Charge transfer with five strictly correlated electrons on 9 sites of a square lattice

A finite lattice model has five electrons, at most one per site. The sites are A (0,0), B (1,0), C (0,1), D (1,1), E (3,0), F (4,0), G (3,1), H (4,1), J (5,2):

  A B   E F
  C D   G H
            J

The softened Coulomb pair energy 120/√(r² + 2) is rounded to w = 69, 60, 49, 45, 38, 36, 35, 28, 28, 26, 23, 22 at squared distances r² = 1, 2, 4, 5, 8, 9, 10, 16, 17, 20, 26, 29. For 0 ≤ x ≤ 0.7 the mean occupations are ρ = A 0.75, B 0.3 + x, C 0.75 − x, D 0.4, E 0.9 − x, F x, G 0.6, H 0.7, J 0.6. A plan is a mixture of configurations (lists of occupied sites) with these means, and V(x) is the least mean repulsion of any plan.

The pair energies are
   B  C  D  E  F  G  H  J
A 69 69 60 36 28 35 28 22
B    60 69 49 36 45 35 26
C       69 35 28 36 28 23
D          45 35 49 36 28
E             69 69 60 38
F                60 69 45
G                   69 45
H                      60

Lower bounds. For a potential u on the sites, let c be the least of repulsion minus summed u over the 126 configurations. Averaging over a plan gives V(x) ≥ c + Σ u_i ρ_i(x), a line of slope u_B + u_F − u_C − u_E. Each u below is optimal at the stated x, and a configuration that attains c is in brackets.
1. At x = 0, u = (48, 66, 53, 70, 57, 35, 69, 57, 0) has c = 474 − 293 = 181 (ABCGH) and Σuρ = 256.15 − 9x, so V ≥ 437.15 − 9x.
2. At x = 0.7, u = (37, 70, 29, 61, 58, 40, 70, 63, 0) has c = 465 − 271 = 194 (ABDFH) and Σuρ = 233.2 + 23x, so V ≥ 427.2 + 23x.
3. Lines 1 and 2 cross at x ≈ 0.31, where u = (53, 74, 46, 66, 65, 43, 72, 60, 0) has c = 474 − 305 = 169 (ABCGH) and Σuρ = 266.55 + 6x, so V ≥ 435.55 + 6x.
4. Lines 1 and 3 cross at x ≈ 0.11, where u = (56, 74, 53, 71, 65, 43, 70, 57, 0) has c = 469 − 305 = 164 (ABCEH) and Σuρ = 272.75 − x, so V ≥ 436.75 − x.
5. Lines 2 and 3 cross at x ≈ 0.49, where u = (50, 72, 42, 63, 62, 42, 72, 63, 0) has c = 474 − 299 = 175 (ABCGH) and Σuρ = 258.9 + 10x, so V ≥ 433.9 + 10x.
6. Lines 3 and 4 cross at x ≈ 0.17, where u = (56, 74, 49, 67, 65, 43, 70, 57, 0) has c = 469 − 301 = 168 (ABCEH) and Σuρ = 268.15 + 3x, so V ≥ 436.15 + 3x.
7. Lines 3 and 5 cross at x ≈ 0.41, where u = (50, 72, 43, 64, 62, 42, 72, 62, 0) has c = 474 − 299 = 175 (ABCGH) and Σuρ = 259.35 + 9x, so V ≥ 434.35 + 9x.
8. Lines 2 and 5 cross at x ≈ 0.52, where u = (39, 72, 31, 63, 62, 42, 72, 63, 0) has c = 465 − 279 = 186 (ABDFH) and Σuρ = 242.4 + 21x, so V ≥ 428.4 + 21x.

Upper bounds. At both ends, and wherever the highest line changes, a plan attains it:
x = 0: 0.25 ADEHJ + 0.2 ACEGH + 0.15 ACEGJ + 0.15 BCEGJ + 0.1 ACDEH + 0.05 ABCGH + 0.05 BCDGH + 0.05 BCEHJ costs 0.25·413 + 0.2·465 + 0.15·408 + 0.15·426 + 0.1·466 + 0.05·474 + 0.05·496 + 0.05·414 = 437.15.
Lines 1 and 4, x = 0.4/8 = 0.05: 0.3 ADEHJ + 0.2 ACEGH + 0.2 BCEGJ + 0.1 ABCGH + 0.1 ACDEH + 0.05 ACEGJ + 0.05 BCFGJ costs 0.3·413 + 0.2·465 + 0.2·426 + 0.1·474 + 0.1·466 + 0.05·408 + 0.05·404 = 436.7.
Lines 4 and 6, x = 0.6/4 = 0.15: 0.3 ADEHJ + 0.2 ACEGH + 0.15 BCFGJ + 0.1 ABCGH + 0.1 ABDEH + 0.1 BCEGJ + 0.05 ACEGJ costs 0.3·413 + 0.2·465 + 0.15·404 + 0.1·474 + 0.1·487 + 0.1·426 + 0.05·408 = 436.6.
Lines 6 and 3, x = 0.6/3 = 0.2: 0.3 ADEHJ + 0.2 ACEGH + 0.15 BCFGJ + 0.1 ABCGH + 0.1 ABDEH + 0.1 BCEGJ + 0.05 ABFGJ costs 0.3·413 + 0.2·465 + 0.15·404 + 0.1·474 + 0.1·487 + 0.1·426 + 0.05·411 = 436.75.
Lines 3 and 7, x = 1.2/3 = 0.4: 0.3 ADEHJ + 0.25 ABFGJ + 0.2 BCEGH + 0.1 ABCGH + 0.1 ABDFH + 0.05 BCFGJ costs 0.3·413 + 0.25·411 + 0.2·486 + 0.1·474 + 0.1·465 + 0.05·404 = 437.95.
Lines 7 and 5, x = 0.45: 0.3 ABFGJ + 0.25 ADEHJ + 0.15 BCEGH + 0.1 ABDFH + 0.05 ABCGH + 0.05 ABDGH + 0.05 BCEHJ + 0.05 BCFGH costs 0.3·411 + 0.25·413 + 0.15·486 + 0.1·465 + 0.05·474 + 0.05·495 + 0.05·414 + 0.05·466 = 438.4.
Lines 5 and 8, x = 5.5/11 = 0.5: 0.3 ABFGJ + 0.2 ADEHJ + 0.1 ABDFH + 0.1 ABDGH + 0.1 BCEGH + 0.1 BCEHJ + 0.05 ABFGH + 0.05 BCFGH costs 0.3·411 + 0.2·413 + 0.1·465 + 0.1·495 + 0.1·486 + 0.1·414 + 0.05·474 + 0.05·466 = 438.9.
Lines 8 and 2, x = 1.2/2 = 0.6: 0.3 ABFGJ + 0.15 ABFGH + 0.1 ABDFH + 0.1 ABDGH + 0.1 ADEHJ + 0.1 BCEHJ + 0.1 BDEHJ + 0.05 BCFGH costs 0.3·411 + 0.15·474 + 0.1·465 + 0.1·495 + 0.1·413 + 0.1·414 + 0.1·446 + 0.05·466 = 441.
x = 0.7: 0.3 ABFGJ + 0.2 ABDFH + 0.2 BDEHJ + 0.15 ABFGH + 0.1 ABGHJ + 0.05 BCFGH costs 0.3·411 + 0.2·465 + 0.2·446 + 0.15·474 + 0.1·434 + 0.05·466 = 443.3.
Mixing neighbouring plans attains it in between, so V is exact throughout. Its greatest sag below its end-to-end chord is 2.71, and relative to that the largest gap was 113% with 2 lines, 17% with 3, 12% with 4 and 6.2% with 5 to 7.

At a kink two potentials are optimal, so their difference stops a combination of counts n from fluctuating:
x | slope | in every optimal plan
0.05 | −9 → −1 | 8n(CHJ) + 7n(DG) = 23
0.15 | −1 → 3 | n(CD) = 1
0.2 | 3 → 6 | 3n(H) + 2n(G) − n(D) − 3n(AC) = −1
0.4 | 6 → 9 | 5n(H) + 3n(GJ) + 2n(F) + n(BD) = 9, and also n(ACEF) = 2
0.45 | 9 → 10 | n(H) − n(CD) = 0
0.5 | 10 → 21 | n(AC) = 1
0.6 | 21 → 23 | n(HJ) − n(E) = 1
For any bias b between 10 and 21, V(x) − bx is least at x = 0.5.